Two coupled potential curves

(a) A particle on the line with two internal states has H = −d²/dx² + [[V₁, C], [C, V₂]] (ħ²/2m = 1), with V₁ = x² + x, V₂ = x² − 4x + 1 and C = 2. Enclose its lowest energy E₀.
(b) As in (a), with C = 3.

Bounds are rounded outwards (lower ones down, upper ones up). Gaps and percentages come from the rounded numbers as printed.

(a) Each channel obeys −d²/dx² ≥ W′ − W² with a W of its own. So with Uᵢ = Vᵢ + Wᵢ′ − Wᵢ², H ≥ E if U₁ > E and (U₁ − E)(U₂ − E) ≥ C² everywhere.

The uncoupled oscillators' W₁ = x + 1/2 and W₂ = x − 2 give the constants 3/4 and −2, so E₀ ≥ −5/8 − √((11/8)² + 4) = −5/8 − √377/8 > −3.053.

Take W₁ = W₂ = 3x/5 − 1, and E = −29/10. Then
  U₁ − E = 16x²/25 + 11x/5 + 5/2 = (16/25)(x + 55/32)² + 39/64
  U₂ − E = 16x²/25 − 14x/5 + 7/2
  (U₁ − E)(U₂ − E) − C² = 256x⁴/625 − 48x³/125 − 58x²/25 + 7x/10 + 19/4 = (256/625)(x² − 15x/32 − 25/8)² + (3/20)(x − 5/3)² + 1/3
so E₀ ≥ −29/10 = −2.9.

Upper bound. Put exp(−a(x − bᵢ)²/2) in channel i, with overlap exp(−a(b₁ − b₂)²/4). For a = 1, b₁ = 5/4 and b₂ = 7/4, the channels' energies are 1/2 + 1/2 + 45/16 = 61/16 and 1/2 + 1/2 − 47/16 = −31/16, and their coupling is 2e^(−1/16). So E₀ ≤ 15/16 − √((23/8)² + 4e^(−1/8)) < −2.496.

So −2.900 ≤ E₀ ≤ −2.496, a gap of 44% of the height above the lower adiabatic curve's minimum (0.923). Numerically (uncertified) E₀ ≈ −2.5141. On the same scale the lower bounds −3.053 and −2.900 miss it by 58% and 42%, and the upper by 2.0%.

(b) The uncoupled oscillators' W₁ = x + 1/2 and W₂ = x − 2 give the constants 3/4 and −2, so E₀ ≥ −5/8 − √((11/8)² + 9) = −5/8 − √697/8 > −3.926.

Take W₁ = W₂ = 5x/8 − 1, and E = −17/5. Then
  U₁ − E = 39x²/64 + 9x/4 + 121/40 = (39/64)(x + 24/13)² + 493/520
  U₂ − E = 39x²/64 − 11x/4 + 161/40
  (U₁ − E)(U₂ − E) − C² = 1521x⁴/4096 − 39x³/128 − 2421x²/1280 + 59x/80 + 5081/1600 = (1521/4096)(x² − 16x/39 − 8/3)² + (17/640)(x − 24/17)² + 1639/3400
so E₀ ≥ −17/5 = −3.4.

For a = 1, b₁ = 5/4 and b₂ = 7/4, the channels' energies are 1/2 + 1/2 + 45/16 = 61/16 and 1/2 + 1/2 − 47/16 = −31/16, and their coupling is 3e^(−1/16). So E₀ ≤ 15/16 − √((23/8)² + 9e^(−1/8)) < −3.088.

So −3.400 ≤ E₀ ≤ −3.088, a gap of 36% of the height above the lower adiabatic curve's minimum (0.859). Numerically (uncertified) E₀ ≈ −3.1041. On the same scale the lower bounds −3.926 and −3.400 miss it by 96% and 34%, and the upper by 1.9%.